Do 4pσ and 4dπ cross in OLi¹⁰⁺?

An electron in ℝ³ has H = −½Δ − 8/r_A − 3/r_B in atomic units, with A and B fixed R apart. In ξ = (r_A+r_B)/R and η = (r_B−r_A)/R, the level 4pσ has axial angular momentum m = 0, 2 nodes in ξ and one node in η, and 4dπ has m = 1, one node in ξ and one node in η (the names are those of the united atom). Are their energies E(R) ever equal?

Bounds are rounded outwards (lower ones down, upper ones up). The column "apart by at least" and the percentage come from the printed bounds.

4pσ starts from charge 11's 4p as −121/32 − (121/20)R². 3sσ and 4pσ never cross, so at large R they end at −32/9 (n = 3 on A) and −2 (n = 4 on A), 4pσ with parabolic numbers n₁ = 2, n₂ = 1. There it is about −2 − 3/R + 9/(4R²).
4dπ starts from charge 11's 4d as −121/32 − 0.4321R². 3pπ and 4dπ never cross, so at large R they end at −32/9 (n = 3 on A) and −2 (n = 4 on A), 4dπ with parabolic numbers n₁ = 1, n₂ = 1. There it is about −2 − 3/R.
These series put 4pσ lower at small R and 4dπ lower at large R.

With E = −2p²/R², 2r_Ar_B(H−E) is the sum of X = −∂(ξ²−1)∂ + m²/(ξ²−1) + p²(ξ²−1) − 11Rξ on ξ > 1 and Y = −∂(1−η²)∂ + m²/(1−η²) + p²(1−η²) − 5Rη on |η| < 1. 4pσ pairs X's third eigenvalue α with Y's second β, and 4dπ the second with the second. As α + β grows with p and vanishes at the level, a level is above a trial energy exactly when its α + β > 0 there. On Laguerre and Legendre series, X and Y are diagonal plus a sum of squares. Dropping the squares beyond a cut gives exact floors under α and β, and zeroing the coefficients beyond it gives ceilings.
At R = 0.5 and p = 0.695, 4pσ has α ≤ −2.76 and β ≤ 2.66, so α + β ≤ −0.1; 4dπ has α ≥ −6.25 and β ≥ 6.35, so α + β ≥ 0.1. So 4pσ < −2(0.695/0.5)² < 4dπ.
At R = 0.8 and p = 1.09, 4pσ has α ≥ −3.16 and β ≥ 3.35, so α + β ≥ 0.19; 4dπ has α ≤ −7.08 and β ≤ 6.88, so α + β ≤ −0.2. So 4dπ < −2(1.09/0.8)² < 4pσ.
Hence they cross between 0.5 and 0.8. At 0.8, cuts at N Laguerre and L Legendre terms give:
N | L | 4dπ | 4pσ | apart by at least | time
4 | 3 | [−4.05, −3.76] | [−3.87, −3.62] | overlap | 10 ms
4 | 5 | [−3.778, −3.776] | [−3.657, −3.654] | 0.119 | 9 ms

Bisecting [0.5, 0.8], with cuts that enclose each level to 1/30 of their difference before rounding:
R | 4pσ | 4dπ | lower | N, L (each the larger of the two levels')
0.6 | [−3.8283, −3.8281] | [−3.8192, −3.8190] | 4pσ | 5, 6
0.7 | [−3.742, −3.740] | [−3.804, −3.802] | 4dπ | 4, 5
0.65 | [−3.785, −3.784] | [−3.813, −3.811] | 4dπ | 5, 5
0.62 | [−3.8107, −3.8106] | [−3.8168, −3.8165] | 4dπ | 5, 6
0.61 | [−3.8195, −3.8194] | [−3.8179, −3.8178] | 4pσ | 5, 6
0.615 | [−3.8151, −3.8150] | [−3.8173, −3.8172] | 4dπ | 5, 6
0.612 | [−3.817678, −3.817676] | [−3.817626, −3.817624] | 4pσ | 7, 7
0.614 | [−3.8160, −3.8159] | [−3.8174, −3.8173] | 4dπ | 5, 6
A crossing lies in [0.612, 0.614], a range of 0.33%. The product RE falls as R grows, by the virial theorem, so the energy there is between 0.614×(−3.816)/0.612 ≥ −3.829 and 0.612×(−3.8176)/0.614 ≤ −3.805, using long cuts for 4pσ's floor at 0.614 and its ceiling at 0.612.

There, uncertified, 4pσ has kinetic energy 3.28, ⟨ξ⟩ = 2.97 and ⟨η⟩ = −0.20 in its eigenfunctions of X and Y, and 4dπ has 3.74, 3.33 and −0.06, so the slopes differ by 0.46/0.612 ≈ 0.75.

Since RE falls, on a stretch [x, y] the difference 4pσ − 4dπ is at least (y × 4pσ's floor at y − x × 4dπ's ceiling at x)/y:
on [1.39, 1.5], (1.39×3.52 − 1.5×3.2)/1.5 ≥ 0.0618;
on [1.29, 1.39], (1.29×3.57 − 1.39×3.26)/1.39 ≥ 0.0531;
on [1.199, 1.29], (1.199×3.61 − 1.29×3.31)/1.29 ≥ 0.0453;
on [1.12, 1.199], (1.12×3.65 − 1.199×3.37)/1.199 ≥ 0.0395;
on [1.053, 1.12], (1.053×3.68 − 1.12×3.42)/1.12 ≥ 0.0398;
on [0.995, 1.053], (0.995×3.7 − 1.053×3.46)/1.053 ≥ 0.0362;
on [0.946, 0.995], (0.946×3.72 − 0.995×3.51)/0.995 ≥ 0.0268;
on [0.8, 0.81], (0.8×3.77 − 0.81×3.65)/0.81 ≥ 0.0734.
With 4 more such stretches, not shown, that excludes a crossing from 0.8 to 1.5.